Ground-state bootstrap of coupled anharmonic modes

On the whole of ℝ², with ħ = 1, H = ½(p_x² + p_y²) + V and
  V = x⁴ + 0.5y² + 0.25y⁴ − xy².
Bound the ground energy E₀ on both sides.

Bounds, including derived ones, are rounded outwards (lower ones down, upper ones up). Widths, growth factors and percentages come from the printed numbers, and keep two significant digits.

The ground state is invariant under y → −y. The partial derivatives of V are
  V_x = 4x³ − y²
  V_y = y³ − 2xy + y
Stationarity, ⟨[H, O]⟩ = 0, gives
  O = xp_x: ⟨p_x²⟩ = 4⟨x⁴⟩ − ⟨xy²⟩
  O = yp_y: ⟨p_y²⟩ = ⟨y⁴⟩ − 2⟨xy²⟩ + ⟨y²⟩
  O = p_x: 4⟨x³⟩ − ⟨y²⟩ = 0
So E₀ = ⟨ε⟩, with ε = 3x⁴ + 0.75y⁴ − 2.5xy² + y².

Every state has ⟨O†O⟩ ≥ 0, and the ground state also has ⟨O†[H, O]⟩ ≥ 0, as O cannot lower its energy. For O = ∂_x + W, with a polynomial W, these are ⟨P⟩ ≥ 0 and ⟨N⟩ ≥ 0, where
  P = xV_x + W² − W_x, N = ½V_xx − 2WV_x + 0.5|∇W|², and likewise in the other variables.

From below:
  O = ∂_x + 0.1 + 1.2x + 0.3x² − 0.7y²: P₁ = 4.09x⁴ − 0.42x²y² + 0.49y⁴ + 0.72x³ − 2.68xy² + 1.5x² − 0.14y² − 0.36x − 1.19
  O = ∂_y + 1.1y − 0.1xy: P₂ = 0.01x²y² + y⁴ − 2.22xy² + 2.21y² + 0.1x − 1.1
  ε − 0.5P₁ − 0.5P₂ = 0.955x⁴ + 0.205x²y² + 0.005y⁴ − 0.36x³ − 0.05xy² − 0.75x² − 0.035y² + 0.13x + 1.145
This equals 0.96 + Σ vᵀGv, where the positive pivots of G's Gaussian elimination show that it is a sum of squares:
  v = (y², x², x, 1), G = [0.005, 0.054, −0.009, −0.024; 0.054, 0.955, −0.18, −0.4; −0.009, −0.18, 0.05, 0.065; −0.024, −0.4, 0.065, 0.185], pivots ≈ 0.0050, 0.37, 0.015, 0.011
  v = (xy, y), G = [0.097, −0.016; −0.016, 0.013], pivots ≈ 0.097, 0.010
Hence E₀ ≥ 0.96.

From above:
  O = ∂_x + 3.1x: N₃ = −24.8x⁴ + 6.2xy² + 6x² + 4.805
  O = ∂_y + 1.9y: N₄ = −3.8y⁴ + 7.6xy² − 2.3y² − x + 2.305
  −ε − 0.15N₃ − 0.27N₄ + 0.02V_x = 0.72x⁴ + 0.276y⁴ + 0.08x³ − 0.482xy² − 0.9x² − 0.399y² + 0.27x − 1.3431
This equals −1.96 + vᵀGv:
  v = (y², x², x, 1), G = [0.276, 0, −0.241, −0.1995; 0, 0.72, 0.04, −0.56; −0.241, 0.04, 0.22, 0.135; −0.1995, −0.56, 0.135, 0.6169], pivots ≈ 0.28, 0.72, 0.0073, 0.028
Hence E₀ ≤ 1.96.

Give weight 1 to x and y and weight 2 to each momentum. Both conditions, for all O up to a total weight, and stationarity, for products of two such O, form a semidefinite program in the moments. Its least and greatest ⟨H⟩ bound E₀, and its duals are checked exactly. The width between the bounds is relative to the zero-point energy, E₀ − min V ≈ 1.25.

constraints | free moments | lower | upper | width | seconds
⟨V⟩ with position moments only | 8 | −0.0001 | none | — | 0.02
weight 2, without ⟨O†[H, O]⟩ ≥ 0 | 7 | 1.00 | none | — | 0.03
weight 2 (8 operators) | 10 | 1.00 | 1.85 | 0.68 | 0.04
weight 3 (16 operators) | 20 | 1.2459 | 1.290 | 0.035 | 0.07
weight 4 (30 operators) | 30 | 1.251010 | 1.25179 | 6.2×10⁻⁴ | 0.2
weight 5 (50 operators) | 48 | 1.25103895 | 1.2510401 | 9.2×10⁻⁷ | 0.6
weight 6 (80 operators) | 65 | 1.25103901 | 1.25103902 | 8.0×10⁻⁹ | 3

Trial states give E₀ ≤ 1.267 (Hartree product) and E₀ ≤ 1.25103902 (44 oscillator states a variable). The bootstrap's upper bound passes the first at weight 4.

With constraints left out at weight 4, each bound's distance from the opposite end of the best interval, [1.25103901, 1.25103902], grows by the factor in brackets:

restriction | lower | upper
no product of two momenta | 1.25085 (×6.5) | 1.2521 (×1.4)
⟨O†O⟩ only without momenta | 1.07 (×6200) | 1.349 (×130)
⟨O†[H, O]⟩ ≥ 0 only to weight 3, stationarity kept | 1.2464 (×160) | 1.290 (×52)
⟨O†O⟩ only to weight 3 | 1.2488 (×77) | 1.265 (×19)
no O of weight 4 acts on y | 1.25018 (×30) | 1.2586 (×10)

The same constraints bound other means. The further columns are uncertified.

mean of | certified at weight 4 | a loose optimum at weight 2, without ⟨O†[H, O]⟩ ≥ 0 | Hartree product state
x | [0.12616, 0.12708] | 0.095 | 0.12
x² | [0.3036, 0.3048] | 0.40 | 0.30
y² | [0.39141, 0.39234] | 0.45 | 0.37
x²y² | [0.13026, 0.13108] | 0.18 | 0.11
x⁴ | [0.24673, 0.24713] | 0.18 | 0.24
p_x² | [0.90384, 0.90476] | 0.65 | 0.91

The covariance of x² and y² is in [0.0106, 0.0123], so they are correlated. The variance of x is at least 0.287, so the dipole sum rule makes its polarizability at least 4 × 0.287² ≥ 0.329. A Gaussian with variances 0.27 and 0.37, centred at (0.11, 0), gives E₀ ≤ 1.2863, above the best upper bound by 2.8% of the zero-point energy.